Free energy of the spin-½ XY antiferromagnet on the bilayer honeycomb lattice at T = 3

The infinite bilayer honeycomb lattice has sites A, B, C and D in each cell (x,y). The bonds are A–B, A–C, A–C(−1,0), A–C(0,−1), B–D, B–D(−1,0), B–D(0,−1), C–D and their translates, where a bare letter means cell 0. Each site has Pauli matrices X, Y, Z, and H is the sum of XᵢXⱼ + YᵢYⱼ over bonds. Bound f = −T ln tr e^(−H/T) per site.

Bounds are rounded outwards (lower ones down, upper ones up). Gaps and their scale Δ come from the printed numbers, and Δ is rounded up.

Cover the lattice with copies of a tile of N sites. The product of their Gibbs states gives Nf ≤ −T ln tr e^(−H_tile/T) + ⟨cut bonds⟩ (Gibbs–Bogoliubov). For a lower bound, put bonds related by H's symmetries in one class, and divide each coupling in the tile by the share of its class that the tiles keep. H is then the mean of that tiling's symmetric images, and as f is concave in H, Nf is at least the scaled tile's free energy.

The tile 1 = A, 2 = B, 3 = C, 4 = D has these levels, with Sᶻ = ΣZᵢ/2.
Sᶻ = 0: on ↑↑↓↓, ↑↓↑↓, ↑↓↓↑, ↓↑↑↓, ↓↑↓↑, ↓↓↑↑, [0, 0, 2, 2, 0, 0; 0, 0, 2, 2, 0, 0; 2, 2, 0, 0, 2, 2; 2, 2, 0, 0, 2, 2; 0, 0, 2, 2, 0, 0; 0, 0, 2, 2, 0, 0] gives −4√2, 0 (×4), 4√2
Sᶻ = ±1: on ↑↑↑↓, ↑↑↓↑, ↑↓↑↑, ↓↑↑↑, [0, 2, 2, 0; 2, 0, 0, 2; 2, 0, 0, 2; 0, 2, 2, 0] gives −4, 0 (×2), 4
Sᶻ = ±2: 0
The trace is e^(1.8856) + 2e^(4/3) + 10 + 2e^(−4/3) + e^(−1.886) ≈ 24.857, and the cut bonds average zero, so f ≤ −2.4098. Scaling 1–3, 2–4 by 3 makes the trace e^(4.2164) + 2e^(8/3) + 2e^(4/3) + 6 + 2e^(−4/3) + 2e^(−8/3) + e^(−4.22) ≈ 110.84, so f ≥ −3.5311.

These are the bounds from the most compact tiles found, with times that leave out that search.
N | bonds kept | f ≥ | f ≤ | time
4 | 4 of 8 | −3.5311 | −2.4098 | 0.02 s
8 | 10 of 16 | −3.1205 | −2.4883 | 0.05 s
12 | 18 of 24 | −2.9412 | −2.5688 | 3 s

Now order the sites by y, then x, then letter. Give each a shield, a few earlier sites, and let h be its bonds to earlier sites. By strong subadditivity, f is at least the mean over sites of ⟨h⟩ − T[S(site and shield) − S(shield)]. Each term alone is at least −T ln λmax(R), where R is e^(−h/T) traced over the site.
A has the earlier neighbours C(−1,0), C(0,−1), and R has eigenvalues 2.000, 2.478 (×2), 2.957. Its shield then grows by D(−1,0), D(0,−1), C(1,−1).
B has the earlier neighbours A, D(−1,0), D(0,−1), and R has eigenvalues 2.231 (×4), 2.744 (×2), 3.773 (×2). Its shield then grows by D(1,−1), C(1,−1).
C has the earlier neighbour A, and R = 2.231. Its shield then grows by B, C(1,−1), D(1,−1), C(−1,0).
D has the earlier neighbours C, B, and R has eigenvalues 2.000, 2.478 (×2), 2.957. Its shield then grows by D(1,−1), C(1,−1), D(−1,0).
So −(3/4) ln(2.957 × 3.773 × 2.231 × 2.957) gives f ≥ −3.23. The Markov entropy decomposition instead minimizes that mean over density matrices that agree wherever their images under H's symmetries overlap, with shields grown to k sites. Its gap to the best tiling's f ≤ −2.5688 is given relative to Δ = 0.683, the most that the best lower bound lets f lie below −T ln 2.
k | unknown averages | f ≥ | gap/Δ | time
1 | 16 | −3.0012 | 63% | 0.3 s
2 | 16 | −2.8988 | 48% | 0.3 s
3 | 55 | −2.8172 | 36% | 0.5 s
4 | 161 | −2.7762 | 30% | 1 s
5 | 604 | −2.7615 | 28% | 6 s

These are some uncertified averages in the density matrices that attain those bounds.
average | k = 1 | k = 2 | k = 5
⟨XX⟩ on A, B | −0.426 | −0.399 | −0.368
⟨XX⟩ on A, C | −0.423 | −0.406 | −0.341
⟨XX⟩ on C(−1,0), C(0,−1) | 0.570 | 0.577 | 0.172
⟨XX⟩ on A, D(−1,0) | 0.566 | 0.324 | 0.218

With translations as the only lattice symmetry, k = 4 gives −2.7823. For comparison, the high-temperature series −T ln 2 − 2T⁻¹ + (5/6)T⁻³ is no bound. It is set beside the bounds on f here.
T | k = 4 ≥ | tiles ≤ | series
12 | −8.485 | −8.442 | −8.484
6 | −4.496 | −4.407 | −4.488
3 | −2.777 | −2.568 | −2.715
3/2 | −2.363 | −1.936 | −2.126
3/4 | −2.375 | −1.811 | −1.211